Casimir bounds for Mn₄Ni₄ as an 8-site fragment of the face-centred cubic lattice

Sites 1, 2, 3, 4 are Mn²⁺ (s = 5/2); sites 5, 6, 7, 8 are Ni²⁺ (s = 1). H = Σ J Sᵢ·Sⱼ over 15 bonds (model values, cm⁻¹):
J = −8 on 5–6, 5–7, 5–8, 6–7, 6–8, 7–8
J = 4 on 1–5, 2–5, 2–6, 3–5, 3–6, 4–6
J = 2 on 1–2, 2–3, 3–4
Bound E₀, the lowest of its 104,976 energies, by splitting H into solvable pieces.

Bounds are rounded outwards (lower ones down, upper ones up). Gaps, the slack and its shares come from the printed numbers.

If H is a sum of pieces, E₀ is at least the sum of their lowest eigenvalues. S(A) sums the spins on the sites A, so S(A)² = Σ s(s+1) + 2Σ Sᵢ·Sⱼ. Two such spins of sizes a and b, coupled to c (written a ⊗ b → c), have S(A)·S(B) = [c(c+1) − a(a+1) − b(b+1)]/2. Images are under the 4 symmetries generated by (7 8) and (1 4)(2 3)(5 6).

Minimizing each bond, E₀ ≥ −3×2×(5/2)×(5/2 + 1) − 6×4×1×(5/2 + 1) − 6×8×1×1 = −184.5. That would need S₂·S(1,3,5,6) = −2×8.75 − 2×3.5 = −24.5, below its minimum −20.

A star is a site with some of its neighbours. A linear program shares the couplings among stars:
  S₂·S(1,3,5,6) ≥ −(5/2)×(7 + 1) = −20; likewise S₃·S(2,4,5,6)
  3 S₅·S(1,2,3) ≥ −3×1×(15/2 + 1) = −25.5; likewise S₆·S(2,3,4)
  S₁·S(2,5) ≥ −(5/2)×(7/2 + 1) = −11.25; likewise S₄·S(3,6)
  −8 S₅·S₆ ≥ −8×1×1 = −8
  −8 S₅·S₇ ≥ −8×1×1 = −8; likewise S₅·S₈, S₆·S₇ and S₆·S₈
  −8 S₇·S₈ ≥ −8×1×1 = −8
Pairs in several pieces get their full J: 2×1 = 2 on 1–2, 2–3; 3 + 1 = 4 on 1–5, 2–5, 2–6 (and pairs equivalent by symmetry). So E₀ ≥ −2×20 − 2×25.5 − 2×11.25 − 8 − 4×8 − 8 = −161.5. No weights do better: ⟨Sᵢ·Sⱼ⟩ = −8.25 on 1–2, 3–4; −3 on 1–5, 2–5, 3–6, 4–6; −6.25 on 2–3; −2.5 on 2–6, 3–5; 1 on 5–6, 5–7, 5–8, 6–7, 6–8, 7–8 obeys all such inequalities at this energy. But it makes S(2,3,5,6)² = 21.5 + 2×(−6.25 − 2×3 − 2×2.5 + 1) = −11, below its minimum 0.

Adding triangles and tetrahedra:
  S(2,3,5,6)² ≥ 0
  S(1,2,5)² ≥ 0; likewise S(3,4,6)²
  2 S₅·S(1,3) ≥ −2×1×(5 + 1) = −12; likewise S₆·S(2,4)
  −10 S₅·S₆ ≥ −10×1×1 = −10
  −8 S₅·S₇ ≥ −8×1×1 = −8; likewise S₅·S₈, S₆·S₇ and S₆·S₈
  −8 S₇·S₈ ≥ −8×1×1 = −8
Pairs in several pieces get their full J: 2×2 = 4 on 1–5, 2–5, 2–6; 2 − 10 = −8 on 5–6 (and pairs equivalent by symmetry). Subtract the squares' s(s+1) terms, 6×8.75 + 4×2 = 60.5. So E₀ ≥ −2×12 − 10 − 4×8 − 8 − 60.5 = −134.5. Bicliques such as S(5,6)·S(2,3,7,8) gain nothing.

S(A)², S(B)² and S(A)·S(B) commute, so mixed pieces are solvable too, bonded or not:
  −(1/10) S(7,8)·S(1,2,5,6) − (21/10) S(7,8)² + (1/20) S(1,2,5,6)² is least at 2 ⊗ 2 → 4: −(1/10)×4 − (21/10)×6 + (1/20)×6 = −127/10 [2 images]
  (3/20) S(2,5)·S(1,3,6) + (3/20) S(2,5)² + (1/40) S(1,3,6)² is least at 7/2 ⊗ 6 → 5/2: (3/20)×(−49/2) + (3/20)×(63/4) + (1/40)×42 = −21/80 [2 images]
  −(3/4) S₅·S(4,6,7,8) + (1/10) S(4,6,7,8)² is least at 1 ⊗ 7/2 → 9/2: −(3/4)×(7/2) + (1/10)×(63/4) = −21/20 [2 images]
  (3/5) S(1,2)·S(5,6) + (9/20) S(1,2)² − (7/4) S(5,6)² is least at 2 ⊗ 2 → 0: (3/5)×(−6) + (9/20)×6 − (7/4)×6 = −57/5 [2 images]
  (59/20) S₅·S(1,2,3) + (17/40) S(1,2,3)² is least at 1 ⊗ 5/2 → 3/2: (59/20)×(−7/2) + (17/40)×(35/4) = −1057/160 [2 images]
  −(1/10) S₁·S(3,7) + (1/20) S(3,7)² is least at 5/2 ⊗ 5/2 → 5: −(1/10)×(25/4) + (1/20)×(35/4) = −3/16 [4 images]
  −(7/10) S₁·S₃ ≥ −(7/10)×(5/2)×(5/2) = −35/8; likewise S₂·S₄
  (1/20) S₂·S₆ ≥ −(1/20)×1×(5/2 + 1) = −7/40; likewise S₃·S₅
  −(29/4) S₅·S₇ ≥ −(29/4)×1×1 = −29/4; likewise S₅·S₈, S₆·S₇ and S₆·S₈
Pairs in several pieces get their full J: 9/10 + 17/20 + 3/20 + 1/10 = 2 on 1–2; 17/20 + 1/20 − 2×1/10 − 7/10 = 0 on 1–3; 59/20 + 3/5 + 1/5 + 3/20 + 1/10 = 4 on 1–5; 3/5 + 1/10 + 1/20 − 3/4 = 0 on 1–6; 1/5 − 2×1/10 = 0 on 1–7; 2×17/20 + 2×3/20 = 2 on 2–3; 59/20 + 3/5 + 3/10 + 1/10 + 1/20 = 4 on 2–5; 59/20 + 3/5 + 2×3/20 + 1/10 + 1/20 = 4 on 2–6; 1/10 − 1/10 = 0 on 2–7; 2×3/20 + 2×1/10 − 2×3/4 − 2×7/2 = −8 on 5–6; 1/5 − 2×1/10 − 3/4 − 29/4 = −8 on 5–7; 2×1/5 − 2×21/5 = −8 on 7–8 (and pairs equivalent by symmetry). Subtract the squares' s(s+1) terms, −(281/20)×2 + (107/20)×(35/4) = 1497/80. So E₀ ≥ −2×127/10 − 2×21/80 − 2×21/20 − 2×57/5 − 2×1057/160 − 4×3/16 − 2×35/8 − 2×7/40 − 4×29/4 − 1497/80 = −608/5.

Any state's mean energy bounds E₀ from above. A collinear state with 2, 4 down frustrates 1–5, 3–5, 3–6 and gives −3×12.5 − 3×10 − 6×8 + 3×10 = −85.5. In a coupled state Sᵢ acts as gᵢS(A) (projection theorem), with g = 1 at first. Joining A to B adds the energy K times the product S(A)·S(B), where K = Σ J gᵢgⱼ over the bonds between them:
  Align S(1,3) to 5: g = 1/2.
  Align S(2,4) to 5: g = 1/2.
  Align S(5,6,7,8) to 4: g = 1/4, inner bonds −6×8×1 = −48.
  S(2,4) with S(5,6,7,8), 5 ⊗ 4 → 5: product (30 − 30 − 20)/2 = −10, K = 3×4×(1/4)×(1/2) = 1.5, energy −15; g scales by (30 − 10)/30 = 2/3 and 1/3.
  S(1,3) with S(2,4…8), 5 ⊗ 5 → 0: product (0 − 30 − 30)/2 = −30, K = 3×2×(1/3)×(1/2) + 3×4×(1/12)×(1/2) = 1.5, energy −45.
So E₀ ≤ −48 − 15 − 45 = −108, with S = 0.

method | certified E₀ | relative gap to −111.23
15 bonds | ≥ −184.50 | 66%
+ 146 stars | ≥ −161.50 | 45%
+ 12 triangles and tetrahedra | ≥ −134.50 | 21%
+ 21 bicliques | ≥ −134.50 | 21%
22 pieces as above | ≥ −121.60 | 9.3%
best mixed pieces found (0.2 s) | ≥ −121.25 | 9.0%
SDP, ⟨O†O⟩ ≥ 0 for O linear in the spins (13 moments, <0.1 s) | ≥ −175.08 | 57%
SDP, O quadratic (161 moments, 0.1 s) | ≥ −111.61 | 0.34%
collinear | ≤ −85.50 | 23%
coupled | ≤ −108.00 | 2.9%
matrix-product state (24 multiplets kept, S = 0, 0.5 s) | ≤ −111.23 | 0

Uncertified ⟨Sᵢ·Sⱼ⟩, averaged over images, in the matrix-product state (coupled state in brackets): −5.33 (−5.00) on 1–2, −1.84 (−1.25) on 1–5, −4.55 (−5.00) on 2–3, −0.63 (−1.25) on 2–5, −1.88 (−1.25) on 2–6, 0.88 (1.00) on 5–6, 0.97 (1.00) on 5–7, 1.00 (1.00) on 7–8. The last split's slack, −111.23 + 121.6 = 10.37, divides among its pieces by how far their means in that state (from unrounded correlations) exceed their minima:
piece | mean | minimum | share with images
2.95 S₅·S(1,2,3) + 0.425 S(1,2,3)² | −4.87 | −1057/160 | 33%
0.6 S(1,2)·S(5,6) + 0.45 S(1,2)² − 1.75 S(5,6)² | −9.89 | −11.4 | 29%
−0.75 S₅·S(4,6,7,8) + 0.1 S(4,6,7,8)² | −0.56 | −1.05 | 9%
−7.25 S₅·S₇ | −7.01 | −7.25 | 9%
−0.1 S(7,8)·S(1,2,5,6) − 2.1 S(7,8)² + 0.05 S(1,2,5,6)² | −12.34 | −12.7 | 7%
0.15 S(2,5)·S(1,3,6) + 0.15 S(2,5)² + 0.025 S(1,3,6)² | −0.03 | −0.2625 | 4%
−0.1 S₁·S(3,7) + 0.05 S(3,7)² | −0.08 | −0.1875 | 4%
−0.7 S₁·S₃ | −4.292 | −4.375 | 2%
0.05 S₂·S₆ | −0.094 | −0.175 | 2%
Rounding makes the shares total 99%.